The order of levels in a quartic potential with a 1/r⁴ core in three dimensions

(a) A particle in three dimensions has H = −∇² + V with V = r⁴ + 1/(4r⁴) (ħ²/2m = 1). Let E(n, ℓ) be the level with n radial nodes and angular momentum ℓ ≥ 0. Place E(1, 0) among the nodeless levels E(0, ℓ).
(b) As in (a), with V = r⁴ + 4/r⁴.

Bounds are rounded outwards (lower ones down, upper ones up). Percentages come from the rounded numbers as printed.

(a) Sector ℓ = 0. Here ∇²ψ = ψ″ + 2ψ′/r, with weight r². Let ξ = P exp(−∫W dr) have one node. States that vanish at ξ's node form a subspace of codimension one, on which Barta's argument works on each side, so E(1, 0) ≥ inf U with U = Hξ/ξ = V + div W − W² + (2WP′ − ∇²P)/P and div W = W′ + 2W/r. W is chosen to cancel the pole, and primes mean d/dr. Take P = r² − 7/6 and W = 7r/3 − 11/(9r). Then
  2WP′ − ∇²P = 28r²/3 − 98/9 = (28/3)(r² − 7/6)
  V + div W − W² = r⁴ − 49r²/9 + 343/27 − 220/(81r²) + 1/(4r⁴)
  U = r⁴ − 49r²/9 + 595/27 − 220/(81r²) + 1/(4r⁴)
  r⁴(U − 109/8) = r⁸ − 49r⁶/9 + 1817r⁴/216 − 220r²/81 + 1/4 = (r⁴ − 49r²/18 + 1/2)² + r⁴/648 + r²/162 ≥ 0
so E(1, 0) ≥ 109/8 > 13.62.

Take φ = r^(3/2) e^(−5r²/4) and the orthogonal χ = (r² − 6/5)φ. Matrix elements are taken as (g, Hh) = ∫(g′h′ + Vgh). Averaging over the normalized φ², ⟨rⁿ⁺²⟩/⟨rⁿ⟩ = (n + 6)/5, so ⟨1/r⁴⟩ = 25/8, ⟨1/r²⟩ = 5/4, ⟨r²⟩ = 6/5, ⟨r⁴⟩ = 48/25, ⟨r⁶⟩ = 96/25 and ⟨r⁸⟩ = 1152/125. Then
  (φ, Hφ) = ⟨r⁴ + 25r²/4 − 15/2 + 9/(4r²) + 1/(4r⁴)⟩ = 48/25 + 15/2 − 15/2 + 45/16 + 25/32 = 4411/800
  (φ, Hχ) = ⟨r⁶ + 101r⁴/20 − 20r² + 57/4 − 49/(20r²) − 3/(10r⁴)⟩ = 96/25 + 1212/125 − 24 + 57/4 − 49/16 − 15/16 = −107/500
  (χ, Hχ) = ⟨r⁸ + 77r⁶/20 − 1553r⁴/50 + 205r²/4 − 463/20 + 66/(25r²) + 9/(25r⁴)⟩ = 1152/125 + 1848/125 − 37272/625 + 123/2 − 463/20 + 33/10 + 9/8 = 35699/5000
  ‖χ‖² = ⟨r⁴ − 12r²/5 + 36/25⟩ = 48/25 − 72/25 + 36/25 = 12/25
The Ritz values solve (E − 4411/800)(E − 35699/2400) = 11449/120000, so E(0, 0) ≤ 12233/1200 − √((11233/2400)² + 11449/120000) < 5.51 and E(1, 0) ≤ 12233/1200 + √((11233/2400)² + 11449/120000) < 14.89.

Sector ℓ = 2, where ψ = r²f(r) times a harmonic and the weight is r⁶. Take f = φ = r e^(−5r²/4), so that f′/φ = 1/r − 5r/2. Averaging over the normalized φ², ⟨rⁿ⁺²⟩/⟨rⁿ⟩ = (n + 9)/5, so ⟨1/r⁴⟩ = 5/7, ⟨1/r²⟩ = 5/7, ⟨r²⟩ = 9/5 and ⟨r⁴⟩ = 99/25. Then
  kinetic = ⟨25r²/4 − 5 + 1/r²⟩ = 45/4 − 5 + 5/7 = 195/28
  potential = ⟨r⁴ + 1/(4r⁴)⟩ = 99/25 + 5/28 = 2897/700
and E(0, 2) ≤ 195/28 + 2897/700 = 1943/175 < 11.11.

Sector ℓ = 4, where ψ = r⁴f(r) times a harmonic and the weight is r¹⁰. Here H ≥ inf U with U = V + div W − W² and div W = W′ + 10W/r. For W = 2r,
  div W = 22 and W² = 4r²
  U = r⁴ − 4r² + 22 + 1/(4r⁴)
  r⁴(U − 18) = r⁸ − 4r⁶ + 4r⁴ + 1/4 = r⁴(r² − 2)² + 1/4 ≥ 0
so E(0, 4) ≥ 18.

So E(0, 2) < E(1, 0) < E(0, 4), with 13.62 ≤ E(1, 0) ≤ 14.89, a width of 14% of its numerical height above E(0, 0). These bounds don't place E(0, 3). Numerically (uncertified), E(1, 0) ≈ 14.722, E(0, 0) ≈ 5.446, E(0, 2) ≈ 11.066, E(0, 3) ≈ 15.044 and E(0, 4) ≈ 19.379.

(b) Sector ℓ = 0. Here ∇²ψ = ψ″ + 2ψ′/r, with weight r². The isotonic potential V₀ = 121r²/16 + 2173/(144r²) has levels eₙ = (11/4)(4n + 59/6). Since
  r⁴(V − V₀ + 55/3) = r⁸ − 121r⁶/16 + 55r⁴/3 − 2173r²/144 + 4 = (r⁴ − 121r²/32 + 2)² + 109r⁴/3072 + 5r²/144 ≥ 0
min–max gives E(1, 0) ≥ 913/24 − 55/3 = 473/24.

Take φ = r⁴ e^(−3r²/2) and the orthogonal χ = (r² − 11/6)φ. Averaging over the normalized φ², ⟨rⁿ⁺²⟩/⟨rⁿ⟩ = (n + 11)/6, so ⟨1/r⁴⟩ = 4/7, ⟨1/r²⟩ = 2/3, ⟨r²⟩ = 11/6, ⟨r⁴⟩ = 143/36, ⟨r⁶⟩ = 715/72 and ⟨r⁸⟩ = 12155/432. Then
  (φ, Hφ) = ⟨r⁴ + 9r² − 24 + 16/r² + 4/r⁴⟩ = 143/36 + 33/2 − 24 + 32/3 + 16/7 = 2375/252
  (φ, Hχ) = ⟨r⁶ + 43r⁴/6 − 93r²/2 + 68 − 76/(3r²) − 22/(3r⁴)⟩ = 715/72 + 6149/216 − 341/4 + 68 − 152/9 − 88/21 = 13/189
  (χ, Hχ) = ⟨r⁸ + 16r⁶/3 − 2363r⁴/36 + 705r²/4 − 494/3 + 352/(9r²) + 121/(9r⁴)⟩ = 12155/432 + 1430/27 − 337909/1296 + 2585/8 − 494/3 + 704/27 + 484/63 = 57073/4536
  ‖χ‖² = ⟨r⁴ − 11r²/3 + 121/36⟩ = 143/36 − 121/18 + 121/36 = 11/18
The Ritz values solve (E − 2375/252)(E − 57073/2772) = 338/43659, so E(0, 0) ≤ 41599/2772 − √((2579/462)² + 338/43659) < 9.43 and E(1, 0) ≤ 41599/2772 + √((2579/462)² + 338/43659) < 20.59.

Sector ℓ = 3, where ψ = r³f(r) times a harmonic and the weight is r⁸. Take f = φ = r² e^(−3r²/2), so that f′/φ = 2/r − 3r. Averaging over the normalized φ², ⟨rⁿ⁺²⟩/⟨rⁿ⟩ = (n + 13)/6, so ⟨1/r⁴⟩ = 4/11, ⟨1/r²⟩ = 6/11, ⟨r²⟩ = 13/6 and ⟨r⁴⟩ = 65/12. Then
  kinetic = ⟨9r² − 12 + 4/r²⟩ = 39/2 − 12 + 24/11 = 213/22
  potential = ⟨r⁴ + 4/r⁴⟩ = 65/12 + 16/11 = 907/132
and E(0, 3) ≤ 213/22 + 907/132 = 2185/132 < 16.56.

Sector ℓ = 5, where ψ = r⁵f(r) times a harmonic and the weight is r¹². Here H ≥ inf U with U = V + div W − W² and div W = W′ + 12W/r. For W = 2r,
  div W = 26 and W² = 4r²
  U = r⁴ − 4r² + 26 + 4/r⁴
  r⁴(U − 137/6) = r⁸ − 4r⁶ + 19r⁴/6 + 4 = (r⁴ − 2r² − 3/4)² + (2/3)(r² − 9/4)² + 1/16 ≥ 0
so E(0, 5) ≥ 137/6 > 22.83.

So E(0, 3) < E(1, 0) < E(0, 5), with 19.70 ≤ E(1, 0) ≤ 20.59, a width of 8.0% of its numerical height above E(0, 0). These bounds don't place E(0, 4). Numerically (uncertified), E(1, 0) ≈ 20.532, E(0, 0) ≈ 9.389, E(0, 3) ≈ 16.503, E(0, 4) ≈ 20.423 and E(0, 5) ≈ 24.779.